Freezing one spin at a time: a lower bound for an 11-site piece of the triangular lattice in the Hubbard model

The sites, with one orbital each, lie on a triangular grid:

 1   2   3   4   5
   6   7   8   9
    10      11

The 19 nearest-neighbour bonds are 1–2–3–4–5, 6–7–8–9, 1–6, 2–6, 2–7, 3–7, 3–8, 4–8, 4–9, 5–9, 6–10, 7–10, 8–11 and 9–11. The Hamiltonian is H = −t Σ hᵢⱼ + U Σ nᵢ↑nᵢ↓, where hᵢⱼ = Σσ (c†ᵢσ cⱼσ + h.c.) hops along a bond. Here t = 1 and U = 8, so energies are in units of t.

We bound E₀, the lowest energy of this finite lattice model with 12 electrons, from below using only 11×11 matrices.

Bounds are rounded outwards (lower ones down, upper ones up), unless marked “about”. Gaps and percentages come from the printed numbers.

The one-electron levels are −3.829, −2.756, −0.912, −0.734, −0.516, 0.673, 1.179, 1.382, 1.479, 1.915 and 2.121, so 12 free electrons close a shell below a gap of 0.506. Minimizing the one-body part and the interaction separately gives about −8.15. From above, the best determinant found, which breaks spin symmetry with |n↑ − n↓| up to 0.96, gives 2.713 and a Lanczos vector of spin 0 over 213,444 determinants gives E₀ ≤ 1.336, a correlation energy of 1.377.

Every multiplet has a state with six electrons of each spin. Write H = H↑ + H↓, where H↑ has the up spins' one-body terms and half of the interaction. The down electrons don't move in H↑ (a Falicov–Kimball model), so its minimum is found by freezing them on six sites, raising those by 4, and filling the lowest six levels. H↓ has the same minimum. There are 462 patterns, in 236 symmetry classes, and all were bounded in interval arithmetic in <0.01 s. These are the lowest eight and the highest two. A bond is cut if just one of its ends holds a frozen electron.

frozen on | equivalent patterns | bonds cut | moving electrons there | energy ≥
{2, 3, 6, 7, 8, 9} | 2 | 10 | 1.33 | −0.6567
{2, 3, 4, 6, 7, 8} | 2 | 8 | 1.28 | −0.5334
{2, 3, 5, 6, 7, 8} | 2 | 10 | 1.28 | −0.4387
{2, 3, 4, 6, 7, 9} | 2 | 11 | 1.36 | −0.4131
{1, 2, 4, 6, 7, 9} | 2 | 11 | 1.33 | −0.3972
{2, 4, 6, 7, 9, 10} | 2 | 11 | 1.34 | −0.3920
{2, 6, 7, 8, 9, 10} | 2 | 10 | 1.34 | −0.3840
{1, 2, 6, 7, 8, 9} | 2 | 10 | 1.35 | −0.3491
{1, 4, 5, 6, 10, 11} | 2 | 10 | 1.37 | 1.0053
{1, 5, 6, 9, 10, 11} | 1 | 8 | 1.42 | 1.1292

With {2, 3, 6, 7, 8, 9} frozen, the filled levels are −1.890, −1.007, −0.333, −0.192, 0.634 and 2.132, and the next is 3.921. Before rounding, the filled levels add up to the table's first energy, so E₀ ≥ 2×(−0.6567) = −1.3134. That closes 72% of the distance from −8.15 to the upper bound and leaves 192% of the correlation energy.

Nothing yet makes the frozen and the moving electrons share one density, as the two spins do at Sᶻ = 0 in any multiplet. Adding Σ wᵢ(nᵢ↑ − nᵢ↓) to H↑ and subtracting it from H↓ leaves H unchanged, and keeps the halves mirror images. A moving electron now pays wᵢ and a frozen one −wᵢ. The table gives mean densities per spin and site for the pattern above, each rounded on its own, and tuned values of w, with w₁ = 0.

equivalent sites | frozen | moving | trial state | w
1, 5 | 0 | 0.95 | 0.52 | 0
2, 4 | 1/2 | 0.59 | 0.57 | −0.11
3 | 1 | 0.28 | 0.56 | −0.1
6, 9 | 1 | 0.13 | 0.53 | −0.12
7, 8 | 1 | 0.27 | 0.57 | −0.15
10, 11 | 0 | 0.93 | 0.53 | 0.01

lowest patterns now | bonds cut | filled levels' sum ≥ | Σw over the pattern | energy ≥
{1, 3, 4, 8, 9, 10} | 11 | −0.6370 | −0.47 | −0.1670
{2, 5, 6, 7, 10, 11} | 9 | −0.5243 | −0.36 | −0.1643
{1, 4, 5, 8, 9, 10} | 9 | −0.5331 | −0.37 | −0.1631
{2, 3, 5, 6, 7, 8} | 10 | −0.7886 | −0.63 | −0.1586
{2, 3, 6, 7, 8, 9} | 10 | −0.9069 | −0.75 | −0.1569
{2, 4, 6, 7, 10, 11} | 11 | −0.6248 | −0.47 | −0.1548

So E₀ ≥ 2×(−0.1670) = −0.3340, and the gap shrinks by 37%, to 121% of the correlation energy. For other U and electron numbers N the same steps give:

U | N | a lowest pattern at w = 0 | bonds cut | E₀ ≥ | with tuned w | E₀ ≤ (determinant)
−4 | 12 | {1, 4, 5, 7, 10, 11} | 13 | −33.433 | −32.873 | −31.076
0.5 | 12 | {2, 3, 6, 7, 8, 9} | 10 | −14.774 | −14.550 | −14.474
2 | 12 | {2, 3, 6, 7, 8, 9} | 10 | −11.191 | −10.456 | −9.499
4 | 12 | {2, 3, 6, 7, 8, 9} | 10 | −7.329 | −6.303 | −3.767
16 | 12 | {2, 3, 4, 6, 7, 8} | 8 | 8.175 | 8.906 | 11.772
8 | 6 | {1, 10, 11} | 6 | −13.264 | −12.364 | −9.989
8 | 8 | {1, 2, 4, 10} | 10 | −12.007 | −11.733 | −8.640
8 | 10 | {1, 4, 6, 7, 9} | 13 | −8.633 | −8.396 | −5.472
8 | 14 | {1, 2, 3, 6, 7, 8, 10} | 4 | 12.647 | 13.365 | 16.187
8 | 16 | {1, 2, 3, 4, 6, 7, 8, 10} | 4 | 29.603 | 30.136 | 31.253
8 | 18 | {2, 3, 4, 6, 7, 8, 9, 10, 11} | 4 | 48.121 | 48.703 | 49.104